Boundary terms in a cluster bound for the infinite-U Hubbard model on a chain with triangles and five sites per cell at n = 1/2

Spin-½ electrons move on an infinite one-dimensional lattice with sites A, B, C, D and E in each cell, and the operators c are projected so that no site is doubly occupied. Each cell's bonds, with the far end's cell offset in brackets, are of four types:
  α: A–B, E–A(1)
  β: B–C, B–D, C–E, D–E
  γ: B–E
  δ: C–D
Coordination numbers are 2 for A, 4 for B and E, and 3 for C and D.

  H = −Σ_bonds t T_ij,

with T_ij = Σ_σ (c†_iσ c_jσ + h.c.) and n_i = n_i↑ + n_i↓. Here t = 1. There are n = 1/2 electrons per site, or 5/2 per cell, and e is the ground-state energy per site.

Take the cluster A0 B0 C0 D0 E0 A1 B1, with sites numbered 1 to 7 in that order. Sites are named by position, so B1 is site B of cell 1. Which equalities between the means of equivalent operators raise its lower bound on e most, starting from equal weights?

Bounds are rounded outwards (lower ones down, upper ones up). Gaps and percentages come from the printed numbers.

Averaging a ground state over the lattice's symmetries keeps its energy and gives equivalent terms equal means. The equivalent sites are B ~ E and C ~ D. So if a cluster operator h has the same total coefficient, for each type of term, as one cell of H − μ Σ n_i, then 5e − 2.5μ = ⟨h⟩, which is at least the lowest level λ of h over all sectors of particle number and Sᶻ. Each bound has its own best μ, and a cluster's means refer to a mixture of the lowest states of h with the right density. The cluster has the bonds α 12 56 67, β 23 24 35 45, γ 25, δ 34. Equal weights give
  h = −(2/3)(T_12 + T_56 + T_67) − (T_23 + T_24 + T_25 + T_34 + T_35 + T_45) − μ[0.5(n_1 + n_6) + (2/3)(n_2 + n_5 + n_7) + (n_3 + n_4)],
and e ≥ −0.9798 at μ ≈ 0.09. The largest sector has 210 states. Some of the means that should agree are (uncertified)
  T_12 0.386, T_56 0.289, T_67 0.948;
  n_1 0.550, n_6 0.495;
  n_2 0.491, n_5 0.490, n_7 0.518.

Upper bounds come from trial states. Uncorrelated sites, filled at random, have energy 0. A Fermi sea with one fixed spin direction on each site (a net spin of 0.25 per site) gives e ≤ −0.6696. Matrix-product states of bond dimension 16 and 40 give e ≤ −0.9215 and −0.9218. A gap is the distance from a lower bound to −0.9218, relative to the energy 0.9218 gained over the uncorrelated sites.

If operators F and G are equivalent in the lattice, a multiple of F − G may be added to h, and the best one forces ⟨F⟩ = ⟨G⟩. Below, operators are averaged over the permutations generated by (3 4). We write S_i for the spin at i. For the five types of operator whose means disagree most, among simple ones on up to three orbitals, imposing just the most violated relation gives
  T_67 − T_56, with mean 0.659: e ≥ −0.9408;
  n_5 T_67 − n_7 T_56, with mean 0.305: e ≥ −0.9627;
  n_1 n_2 − n_6 n_7, with mean 0.205: e ≥ −0.9692;
  n_1 − n_6, with mean 0.055: e ≥ −0.9792;
  n_3 T_12 − n_3 T_56, with mean 0.050: e ≥ −0.9788.
Each step below makes such trials and keeps the best, reoptimizing all coefficients. An arrow is a translation, and ~ another symmetry.
step | F | G | their sites | ⟨F⟩, ⟨G⟩ before | both after | lower bound | its rise as a share of the starting gap
1 | T_67 | T_56 | A1 B1 ~ E0 A1 | 0.948, 0.289 | 0.587 | −0.9408 | 67%
2 | T_56 | T_12 | E0 A1 ~ A0 B0 | 0.587, 0.489 | 0.558 | −0.9388 | 3.4%
3 | n_7 | n_2 | B1 → B0 | 0.605, 0.482 | 0.498 | −0.9375 | 2.2%
4 | n_1 T_23 | n_6 T_35 | A0 B0 C0 ~ A1 C0 E0 | 0.354, 0.327 | 0.340 | −0.9375 | 0%
5 | n_7 | n_5 | B1 ~ E0 | 0.499, 0.485 | 0.492 | −0.9374 | 0.2%
6 | n_5 n_6 | n_6 n_7 | E0 A1 ~ A1 B1 | 0.204, 0.195 | 0.204 | −0.9373 | 0.2%
7 | T_13 | T_36 | A0 C0 ~ C0 A1 | 0.221, 0.211 | 0.216 | −0.9373 | 0%
8 | n_1 T_26 | n_6 T_15 | A0 B0 A1 ~ A1 A0 E0 | 0.177, 0.167 | 0.171 | −0.9373 | 0%
9 | T_15 | T_26 | A0 E0 ~ B0 A1 | 0.055, 0.049 | 0.052 | −0.9372 | 0.2%
10 | S_6·S_7 | S_1·S_2 | A1 B1 → A0 B0 | 0.039, −0.017 | −0.017 | −0.9372 | 0%

Steps 4, 6, 7, 8, 9 and 10 bring in operators that h did not contain. Rounded to three decimals, which removes step 10, the final certificate, at μ = 0.159, adds to h
  0.471(T_67 − T_56) + 0.205(T_56 − T_12) + 0.056(n_7 − n_2) + 0.036(n_1 T_23 − n_6 T_35) + 0.13(n_7 − n_5) + 0.13(n_5 n_6 − n_6 n_7) + 0.029(T_13 − T_36) + 0.073(n_1 T_26 − n_6 T_15) + 0.036(T_15 − T_26).
With 0, 1, 2, … electrons the lowest levels are about 0.00, −3.31, −4.84, −5.083, −5.083, −4.89, −2.95, −0.80. The proved minimum gives e ≥ [−5.0835 + 0.159 × 2.5]/5 = −0.9372.

Optimizing the weights of H's terms imposes 6 relations and gives −0.9374. Whole families, with S_ij = ½ c†_i σ c_j + h.c. (σ being the Pauli matrices), add to that:
family | more relations | lower bound | share of that gap closed
+ n_i n_j | 5 | −0.9372 | 1.3%
+ n_k T_ij | 19 | −0.9373 | 0.6%
+ S_k·S_ij | 19 | −0.9373 | 0.6%
+ n_k S_i·S_j | 19 | −0.9373 | 0.6%
+ S_i·S_j | 5 | −0.9373 | 0.6%
+ the families on up to two orbitals together | 12 | −0.9372 | 1.3%
+ the families on up to three orbitals together | 75 | −0.9369 | 3.2%
The single families' largest mismatches at the optimized weights are n_5 n_6 0.205 against n_6 n_7 0.195; n_1 T_26 0.179 against n_6 T_15 0.170; S_5·S_67 −0.022 against S_7·S_56 −0.095; n_7 S_5·S_6 −0.011 against n_5 S_6·S_7 −0.038; S_1·S_2 −0.017 against S_6·S_7 −0.108.
The families n_k n_i n_j and T_ij, with eight relations in all, gain next to nothing alone and have no row. The last row took 5 s from a warm start, and the ten chosen relations reach 99.3% of its gain over their starting point.

The gap 0.0151 of the best bound splits among the terms of H by the difference of their uncertified means:
term | coefficient per site | mean in the bound | in the best trial state | part of the gap
T_ij on α bonds | −0.4 | 0.5519 | 0.4958 | 0.0224
T_ij on β bonds | −0.8 | 0.5925 | 0.6000 | −0.0060
T_ij on γ bonds | −0.2 | 0.5319 | 0.5461 | −0.0028
T_ij on δ bonds | −0.2 | 0.6786 | 0.6717 | 0.0014
These approximate parts add up to 0.0150.

Result: −0.9369 ≤ e ≤ −0.9218, a gap of 1.6%. The lower bound comes from adding the families on up to three orbitals together, by a separate certificate that is not shown. The best mean-field energy found, −0.6696, is too high by 0.2522 to 0.2673.